Casimir bounds for a Heisenberg magnet on a graph of ten sites and ten bonds

Site i has spin sᵢ and spin vector Sᵢ (ħ = 1). Enclose the lowest eigenvalue E₀ of
  (a) H = S₁·S₂ + S₂·S₃ + S₂·S₄ + S₃·S₅ + S₄·S₆ + S₄·S₇ + S₅·S₈ + S₇·S₈ + S₇·S₉ + S₈·S₁₀, with all spins 1/2
  (b) H = 2S₁·S₂ + S₂·S₃ + S₂·S₄ + S₃·S₅ + 2S₄·S₆ + S₄·S₇ + 2S₅·S₈ + S₇·S₈ + S₇·S₉ + 2S₈·S₁₀, with all spins 1/2
  (c) H = 5S₁·S₂ + 4S₂·S₃ + 5S₂·S₄ + 4S₃·S₅ + S₄·S₆ + S₄·S₇ + 4S₅·S₈ + 5S₇·S₈ + S₇·S₉ + 5S₈·S₁₀, with spin 1/2 on sites 1, 2, 3, 5, 8 and 10; 3/2 on sites 4, 6, 7 and 9

Bounds are rounded outwards (lower ones down, upper ones up). Percentages come from the rounded numbers as printed.

(a) Giving each term its own lowest eigenvalue, E₀ ≥ −15/2. Larger blocks can do better, and the addition of angular momenta solves some of them.

If the spins of two groups of sites add up to p ≥ q, the scalar product of their spin vectors is at least −q(p + 1). Allowing stars (a site with some of its neighbours), write H as the sum of the left sides in
  S₃·S₅ ≥ −(1/2)·(3/2) = −3/4
  S₇·S₉ ≥ −3/4
  S₂·(S₁ + S₃ + S₄) ≥ −(1/2)·(5/2) = −5/4
  S₄·(S₆ + S₇) ≥ −(1/2)·2 = −1
  S₈·(S₅ + S₇ + S₁₀) ≥ −5/4
So E₀ ≥ −5.

For an upper bound, take a + 2b + c + d, where a = (1,2)(3,5)(4,6)(7,8)(9,10), b = (1,2)(3,5)(4,6)(7,9)(8,10), c = (1,10)(2,3)(4,6)(5,8)(7,9), d = (1,2)(3,5)(4,7)(6,9)(8,10) are products of singlets (↑↓ − ↓↑)/√2. Between two of them, Sᵢ·Sⱼ is −3/4 or 3/4 times the overlap if their bonds link i to j in an odd or even number of steps, and otherwise 0. So
  ⟨a|H|a⟩ = (3/4)(−1 − 1 − 1 − 1) = −3
  ⟨a|b⟩ = 1/2, ⟨a|H|b⟩ = (3/8)(−1 − 1 − 1 − 1 − 1 − 1) = −9/4
  ⟨a|c⟩ = 1/8, ⟨a|H|c⟩ = (3/32)(−1 − 1 − 1 − 1 − 1 − 1 − 1 − 1) = −3/4
  ⟨a|d⟩ = 1/4, ⟨a|H|d⟩ = (3/16)(−1 − 1 − 1 − 1 − 1 − 1 − 1) = −21/16
  ⟨b|H|b⟩ = (3/4)(−1 − 1 − 1 − 1 − 1) = −15/4
  ⟨b|c⟩ = 1/4, ⟨b|H|c⟩ = (3/16)(−1 − 1 − 1 − 1 − 1 − 1 − 1) = −21/16
  ⟨b|d⟩ = 1/2, ⟨b|H|d⟩ = (3/8)(−1 − 1 − 1 − 1 − 1 − 1) = −9/4
  ⟨c|H|c⟩ = (3/4)(−1 − 1 − 1 − 1) = −3
  ⟨c|d⟩ = 1/8, ⟨c|H|d⟩ = (3/32)(−1 − 1 − 1 − 1 − 1 − 1 − 1 − 1) = −3/4
  ⟨d|H|d⟩ = (3/4)(−1 − 1 − 1 − 1) = −3
and ⟨H⟩ = [−3 + 4·(−9/4) + 2·(−3/4) + 2·(−21/16) + 4·(−15/4) + 4·(−21/16) + 4·(−9/4) − 3 + 2·(−3/4) − 3]/[1 + 4·(1/2) + 2·(1/8) + 2·(1/4) + 4 + 4·(1/4) + 4·(1/2) + 1 + 2·(1/8) + 1] = −423/104 ≤ −4.0673.

Hence −5 ≤ E₀ ≤ −4.0673, a gap of 23% of the trial energy's depth below the spectrum's mean (at 0). Numerically (uncertified) E₀ ≈ −4.3276, so the lower bound has 72% of the slack.

(b) Term by term, E₀ ≥ −21/2.

Allowing stars, write H as the sum of the left sides in
  S₁·S₂ ≥ −3/4
  S₃·S₅ ≥ −3/4
  S₄·S₆ ≥ −3/4
  S₇·S₉ ≥ −3/4
  S₂·(S₁ + S₃ + S₄) ≥ −5/4
  S₄·(S₆ + S₇) ≥ −1
  S₈·(S₅ + S₁₀) ≥ −1
  S₈·(S₅ + S₇ + S₁₀) ≥ −5/4
The shared terms add up: 1 + 1 = 2 for S₁·S₂, S₄·S₆, S₅·S₈, S₈·S₁₀. So E₀ ≥ −15/2 = −7.5.

For an upper bound, take 2a − b, where a = (1,2)(3,5)(4,6)(7,9)(8,10), b = (1,2)(3,10)(4,6)(5,8)(7,9). So
  ⟨a|H|a⟩ = (3/4)(−2 − 1 − 2 − 1 − 2) = −6
  ⟨a|b⟩ = −1/2, ⟨a|H|b⟩ = (−3/8)(−2 − 1 − 2 − 2 − 1 − 2) = 15/4
  ⟨b|H|b⟩ = (3/4)(−2 − 2 − 2 − 1) = −21/4
and ⟨H⟩ = [4·(−6) − 4·(15/4) − 21/4]/[4 − 4·(−1/2) + 1] = −177/28 ≤ −6.3214.

Hence −7.5 ≤ E₀ ≤ −6.3214, a gap of 19% of the trial energy's depth below the spectrum's mean (at 0). Numerically E₀ ≈ −6.5974, so the lower bound has 77% of the slack.

(c) Term by term, E₀ ≥ −161/4.

Allowing stars, write H as the sum of the left sides in
  S₁·S₂ ≥ −3/4
  4S₃·S₅ ≥ −4·(1/2)·(3/2) = −3
  S₈·S₁₀ ≥ −3/4
  4S₂·(S₁ + S₃ + S₄) ≥ −4·(1/2)·(7/2) = −7
  S₄·(S₂ + S₆) ≥ −(3/2)·3 = −9/2
  S₇·(S₄ + S₈ + S₉) ≥ −(3/2)·(9/2) = −27/4
  4S₈·(S₅ + S₇ + S₁₀) ≥ −7
Here 1 + 4 = 5 for S₁·S₂, S₈·S₁₀, S₇·S₈; 4 + 1 = 5 for S₂·S₄. So E₀ ≥ −119/4 = −29.75.

For an upper bound, take the state with
  S₂ + S₆ (spin 2) and S₁ + S₄ (spin 2) coupled to spin 0, with scalar product −6
  S₇ + S₁₀ (spin 2) and S₈ + S₉ (spin 2) coupled to spin 0, with scalar product −6
  the singlet S₃·S₅ = −3/4
In a group of sites at its largest spin p, Sᵢ acts as sᵢ/p times the group's spin, and an inner bond gives sᵢsⱼ. A bond between separate factors of the state gives ⟨Sᵢᶻ⟩⟨Sⱼᶻ⟩. This gives ⟨H⟩ = 5·(−3/8) + 5·(−9/8) + 4·(−3/4) − 27/8 + 5·(−9/8) − 27/8 + 5·(−3/8) = −99/4 = −24.75.

Hence −29.75 ≤ E₀ ≤ −24.75, a gap of 20% of the trial energy's depth below the spectrum's mean (at 0). Numerically E₀ ≈ −27.0922, so the lower bound has 53% of the slack.